24 strictly correlated electrons in a harmonic dot

In the continuous plane, 24 electrons have the angle-averaged density ρ of oscillator orbitals of unit length. By radial nodes and angular momentum, the occupations are 1 in (0, 0), 2 in (0, 1), 1 in (1, 0), 2 in (0, 2), 2 in (1, 1), 2 in (0, 3), 1 in (2, 0), 2 in (1, 2), 2 in (0, 4), 2 in (2, 1), 2 in (1, 3), 2 in (0, 5), 1 in (3, 0) and 2 in (2, 2). Pairs at distance d repel with w = 1/d. V is the least mean repulsion of any plan, a joint distribution of the 24 positions with density ρ.

Bounds on V are rounded outwards (lower ones down, upper ones up), and percentages come from the printed numbers unless stated otherwise.

A first bound uses only ∫r²ρ = 1·1 + 2·2 + 1·3 + 2·3 + 2·4 + 2·4 + 1·5 + 2·5 + 2·5 + 2·6 + 2·6 + 2·6 + 1·7 + 2·7 = 112. As Σ_{i<j} d² = 24Σ|r_i|² − |Σr_i|², the mean d² of the 276 pairs is at most (2/23)·112 ≈ 9.74, and since w is falling and convex in d², V is at least 276 times w at that d²: V ≥ 88.

Upper bounds. The mean number N(r) within r is 1, 2, … at r = 0.519, 0.740, 0.909, 1.06, 1.19, 1.32, 1.45, 1.57, 1.68, 1.79, 1.89, 1.99, 2.09, 2.20, 2.30, 2.41, 2.52, 2.63, 2.75, 2.88, 3.02, 3.18, 3.42. Cut ρ into 2400 thin annuli of equal weight, deal them into 100 equally likely configurations, optimize each one's angles and rotate it at random. Placing electrons at N(r) = t, 1 + t, 2 + t, … for 0 < t < 1 gives V ≤ 121.641, the zigzag t, 2 − t, 2 + t, 4 − t, 4 + t, … gives 121.527, and annealing the deal gives 121.417 (17 s).

Lower bounds. Suppose w ≥ g = u(r) + u(r′) + Σ_{l≤L} K_l(r, r′) cos lθ at all radii and mutual angles θ, where each kernel K_l is positive semidefinite. Summed over all pairs and self-pairs, its term is a sum of squared multipole moments, which average at least those of ρ (zero for l > 0). So V ≥ 23∫ρu + ½∬ρρK₀ − ½Σ∫ρK_l(r, r). A semidefinite program finds g in 22 radial splines, and interval arithmetic checks it everywhere, lowering it slightly where needed. Gaps to the best plan are relative to its repulsion:
L | unknowns | V ≥ | gap | time | g at r = r′ = 2
0 | 253 | 78.169 | 36% | 6 s | 0.250
1 | 506 | 101.798 | 16% | 9 s | 0.353 + 0.164 cos θ
2 | 759 | 111.671 | 8.0% | 10 s | 0.415 + 0.255 cos θ + 0.090 cos 2θ
3 | 1012 | 116.445 | 4.1% | 12 s | 0.458 + 0.318 cos θ + 0.141 cos 2θ + 0.053 cos 3θ
4 | 1265 | 118.886 | 2.1% | 18 s | 0.489 + 0.367 cos θ + 0.184 cos 2θ + 0.089 cos 3θ + 0.033 cos 4θ
6 | 1771 | 120.818 | 0.49% | 25 s | 0.529 + 0.433 cos θ + 0.238 cos 2θ + 0.134 cos 3θ + 0.072 cos 4θ + 0.035 cos 5θ + 0.012 cos 6θ
8 | 2277 | 121.257 | 0.13% | 38 s | 0.550 + 0.468 cos θ + 0.269 cos 2θ + 0.160 cos 3θ + 0.094 cos 4θ + 0.053 cos 5θ + 0.027 cos 6θ + 0.012 cos 7θ + 0.004 cos 8θ
12 | 3289 | 121.319 | 0.081% | 77 s | 0.556 + 0.479 cos θ + 0.278 cos 2θ + 0.169 cos 3θ + 0.102 cos 4θ + 0.059 cos 5θ + 0.032 cos 6θ + 0.016 cos 7θ + 0.007 cos 8θ + 0.002 cos 9θ + 0.001 cos 10θ
Terms of g under 0.0005 in size are left out.

So 121.319 ≤ V ≤ 121.417. What follows is uncertified. In the best plan, multipole fluctuations account for 3% of the unrounded gap (l = 0), 5% (l = 1), 4% (l = 2), 4% (l = 3), 3% (l = 4) and 4% (l = 6). The rest is any other l, w − g on the plan's pairs, and discretization.

The bound's derivative approximates the Kantorovich potential v = δV/δρ; a trap −v would balance the repulsion. The last three columns are averages over the best plan, for an electron at r and for the count within r:
r | N(r) | ρ | v − v(3.8) | r² × outward force | distance to nearest neighbour | count's variance
0.23 | 0.21 | 1.2 | 7.92 | 0.03 | 0.97 | 0.2
0.4 | 0.60 | 1.2 | 7.81 | 0.13 | 0.95 | 0.2
0.93 | 3.14 | 1.1 | 7.13 | 1.51 | 0.98 | 0.2
1.3 | 5.83 | 0.95 | 6.40 | 3.74 | 1.0 | 0.8
1.6 | 8.28 | 0.87 | 5.68 | 6.48 | 1.0 | 0.9
1.9 | 11.09 | 0.82 | 4.89 | 10.10 | 1.1 | 0.9
2.1 | 13.06 | 0.74 | 4.32 | 12.89 | 1.1 | 0.5
2.4 | 15.91 | 0.61 | 3.43 | 17.30 | 1.2 | 0.9
2.7 | 18.56 | 0.50 | 2.54 | 20.84 | 1.2 | 0.4
3 | 20.88 | 0.36 | 1.72 | 23.14 | 1.3 | 0.9
3.6 | 23.47 | 0.088 | 0.367 | 25.24 | 1.6 | 0.2
3.8 | 23.77 | 0.042 | 0 | 25.33 | 1.8 | 0.2

How closely the rounded series for g follow w at r = r′ = 2 (rounded and not yet lowered, they can slightly exceed it):
θ | w | L = 1 | L = 2 | L = 4 | L = 12
15° | 1.915 | 0.511 | 0.739 | 1.082 | 1.435
30° | 0.966 | 0.495 | 0.681 | 0.882 | 0.959
45° | 0.653 | 0.469 | 0.595 | 0.653 | 0.651
60° | 0.500 | 0.435 | 0.498 | 0.475 | 0.500
75° | 0.411 | 0.395 | 0.403 | 0.378 | 0.411
90° | 0.354 | 0.353 | 0.325 | 0.338 | 0.354
105° | 0.315 | 0.311 | 0.271 | 0.314 | 0.316
120° | 0.289 | 0.271 | 0.243 | 0.286 | 0.288
150° | 0.259 | 0.211 | 0.239 | 0.247 | 0.259
180° | 0.250 | 0.189 | 0.250 | 0.250 | 0.251

Each program's dual is a relaxed pair distribution. In any plan 24 + 2⟨Σ_{i<j} cos lθ⟩ is a mean square, but these distributions need to keep it nonnegative only for l ≤ L:
l | L = 1 | L = 2 | L = 4 | L = 12 | plan
1 | 0.1 | 0.2 | 0.1 | 0.3 | 0.2
2 | −519 | 0.3 | 0.6 | 0.4 | 0.4
3 | 92 | −506 | 2.3 | 0.7 | 0.9
4 | 548 | 107 | 0.7 | 7 | 5
5 | −84 | 67 | −437 | 4 | 4
6 | −471 | 510 | 135 | 2.0 | 3.0